Onsager's lower bound for the polonium atom

The polonium atom has 84 electrons and a fixed nucleus, with H = Σᵢ(−½∇ᵢ² − 84/rᵢ) + W (continuum, nonrelativistic, atomic units), where W sums 1/rᵢⱼ over 3486 pairs. Bound its lowest energy E by replacing W with a one-electron potential.

Bounds are rounded outwards (lower ones down, upper ones up). Gaps and percentages come from the printed numbers.

The Hartree–Fock determinant [Xe] 4f¹⁴ 5d¹⁰ 6s² 6p⁴ ³P gives E ≤ −20676. Its repulsion, 7828, is a spherical Hartree energy of 8201 less X = 373 for exchange and self-interaction. Dropping W leaves hydrogenic shells with 2, 8, 18, 32 and 24 electrons, so E ≥ −84²(2/2 + 8/8 + 18/18 + 32/32 + 24/50) ≥ −31611.

Smear each electron into a unit cloud ∝ exp(−|x − xᵢ|²/s²). By Newton's theorem two clouds repel by at most 1/rᵢⱼ, and the 84 clouds minus any screening charge σ have positive Coulomb energy, a square that we drop. If σ is a sum of Gaussians with charges q and radii a,

W ≥ Σᵢu(rᵢ) − D,  u(r) = Σq erf(r/√(a² + s²))/r − 1/(√(2π)s),  D = ΣΣqq′/√(π(a² + a′²)).

The electrons are now independent, so E is at least the sum of the 84 lowest levels of −½∇² − 84/r + u, less D. One Gaussian, with q = 62.5, a = 0.23 and s = 0.064, makes u = 62.5 erf(r/√0.056996)/r − 1/(0.064√(2π)) and D = 62.5²/(0.23√(2π)) ≤ 6775.52. Sturm counts bound the levels from below, per electron: 1s² −3239.57, 2s² −602.73, 2p⁶ −599.97, 3s² −147.39, 3p⁶ −142.46, 3d¹⁰ −131.90, 4s² −44.67, 4p⁶ −41.06, 4d¹⁰ −33.47, 5s² −25.16, 5p⁶ −23.76, 4f¹⁴ −22.17, 5d¹⁰ −21.00, 6s² −17.61, 6p⁴ −16.93, so E ≥ −15239.56 − 6775.52 ≥ −22016.

Mean radii run from 0.018 to 2.9, so let each electron take, at each r, the allowed s that makes u largest. Each row refits the parameters (the first four rows start from the later ones), and its gap is measured from −20676.

Gaussians in σ | total charge | allowed widths | E ≥ | gap | gap/X | seconds
1 | 62.5 | 0.064 | −22016 | 1340 | 3.59 | 0.5
6 | 83.63 | 0.049 | −21489 | 813 | 2.18 | 0.7
5 | 83.6 | 0.029, 0.11 | −21196 | 520 | 1.39 | 0.9
6 | 83.3 | 0.022, 0.054, 0.15 | −21123 | 447 | 1.20 | 1
1 | 61.2 | all | −21761 | 1085 | 2.91 | 0.4
2 | 74.2 | all | −21133 | 457 | 1.23 | 0.5
3 | 79.9 | all | −21059 | 383 | 1.03 | 1
4 | 82.2 | all | −21040 | 364 | 0.976 | 2
5 | 82.8 | all | −21038 | 362 | 0.971 | 2
6 | 83.9 | all | −21037 | 361 | 0.968 | 2

Of the first row's gap, more Gaussians alone remove 39%, free widths alone 19%, and both 73%.

With the single width 0.049, (q, a) = (4.4, 0.056), (0.63, 0.078), (15.5, 0.11), (33.7, 0.31), (22, 0.82), (7.4, 2.4) gives D ≤ 7684.40 and, per electron, the lower bounds 1s² −3164.93, 2s² −552.91, 2p⁶ −543.64, 3s² −136.49, 3p⁶ −128.84, 3d¹⁰ −111.39, 4s² −36.25, 4p⁶ −32.52, 4d¹⁰ −24.84, 4f¹⁴ −13.91, 5s² −12.76, 5p⁶ −11.45, 5d¹⁰ −9.17, 6s² −8.50, 6p⁴ −8.25, so E ≥ −13804.12 − 7684.40 ≥ −21489.

The last row's (q, a) = (1.6, 0.017), (5.5, 0.047), (15, 0.12), (31.4, 0.31), (21.4, 0.75), (9, 1.9) gives D ≤ 8171.08 (the unrounded sum of self-energies near 60.1, 257, 748, 1269, 244, 17.0 and cross terms near 199, 223, 183, 51.5, 8.55, 722, 622, 177, 29.4, 1599, 477, 80.0, 934, 166, 106). At a few radii, with one term for each Gaussian and the smeared electron's self-energy last, adding the terms as rounded:

r | best s | u(r) | screened charge 84 − ru
0.01 | 0.012 | 81 + 126 + 140 + 114 + 32 + 5 − 33 = 465 | 79.4
0.03 | 0.018 | 49 + 110 + 137 + 114 + 32 + 5 − 22 = 425 | 71.3
0.1 | 0.038 | 16.0 + 53.9 + 110.8 + 109.7 + 32.0 + 5.3 − 10.5 = 317.2 | 52.3
0.3 | 0.088 | 5.3 + 18.3 + 49.8 + 85.0 + 30.4 + 5.3 − 4.5 = 189.6 | 27.1
1 | 0.31 | 1.60 + 5.50 + 15.00 + 31.36 + 19.66 + 4.84 − 1.29 = 76.67 | 7.3
3 | 1.1 | 0.53 + 1.83 + 5.00 + 10.46 + 7.12 + 2.84 − 0.36 = 27.42 | 1.7

Its lowest levels, beside those of the bare nucleus:

subshell | electrons | −84²/2n² | level ≥ | running sum
1s | 2 | −3528 | −3078.87 | −6157.74
2s | 2 | −882 | −526.46 | −7210.66
2p | 6 | −882 | −509.10 | −10265.26
3s | 2 | −392 | −128.50 | −10522.26
3p | 6 | −392 | −119.88 | −11241.54
3d | 10 | −392 | −103.41 | −12275.64
4s | 2 | −221 | −30.20 | −12336.04
4p | 6 | −221 | −26.28 | −12493.72
4d | 10 | −221 | −18.92 | −12682.92
4f | 14 | −221 | −8.75 | −12805.42
5s | 2 | −141 | −5.75 | −12816.92
5p | 6 | −141 | −4.35 | −12843.02
5d | 10 | −141 | −1.96 | −12862.62
6s | 2 | −98.0 | −0.76 | −12864.14
6p | 4 | −98.0 | −0.44 | −12865.90

So E ≥ −12865.90 − 8171.08 ≥ −21037, and the gap of 361 is 1.7% of the upper bound's size and 4.6% of the repulsion. Deleting each Gaussian in turn, without refitting, costs 61, 363, 1231, 1927, 341 and 19.

Evaluating each step in the determinant splits the gap (uncertified):

source | first row | last row
smearing | 538 | 156
square: clouds about their spherical mean | 299 | 201
square: that mean minus σ | 380 | 2
the rest: orbital relaxation, mesh and rounding | 123 | 2

The hole energy, u minus the potential of σ, stands in for exchange. Per electron:

orbital | ⟨r⟩ | s there | exchange | hole energy | ratio
1s | 0.018 | 0.014 | −29.5 | −45.0 | 1.5
2s | 0.076 | 0.031 | −12.2 | −21.3 | 1.7
2p | 0.064 | 0.028 | −12.2 | −23.6 | 1.9
3s | 0.19 | 0.060 | −6.22 | −11.3 | 1.8
3p | 0.18 | 0.058 | −6.08 | −11.9 | 2.0
3d | 0.16 | 0.053 | −5.93 | −12.5 | 2.1
4s | 0.41 | 0.12 | −3.32 | −6.00 | 1.8
4p | 0.41 | 0.12 | −3.17 | −6.04 | 1.9
4d | 0.42 | 0.12 | −2.89 | −5.96 | 2.1
4f | 0.42 | 0.12 | −2.42 | −5.67 | 2.3
5s | 0.90 | 0.28 | −1.34 | −2.62 | 2.0
5p | 0.96 | 0.30 | −1.19 | −2.46 | 2.1
5d | 1.2 | 0.38 | −0.859 | −2.03 | 2.4
6s | 2.4 | 0.88 | −0.342 | −0.807 | 2.4
6p | 2.9 | 1.1 | −0.268 | −0.646 | 2.4

Summed over the determinant's electrons, hole energies overshoot exchange by 31, 87, 111, 99, 22 and 2.4 in shells n = 1, 2, 3, 4, 5 and 6. The Thomas–Fermi energy −0.768745 × 84^(7/3) = −23756 is provably too low, and with Scott's term 84²/2 it becomes −20228, which is provably too high. The gap is 1059 times the 6p orbital's binding energy, 0.341, far too coarse for ionization energies.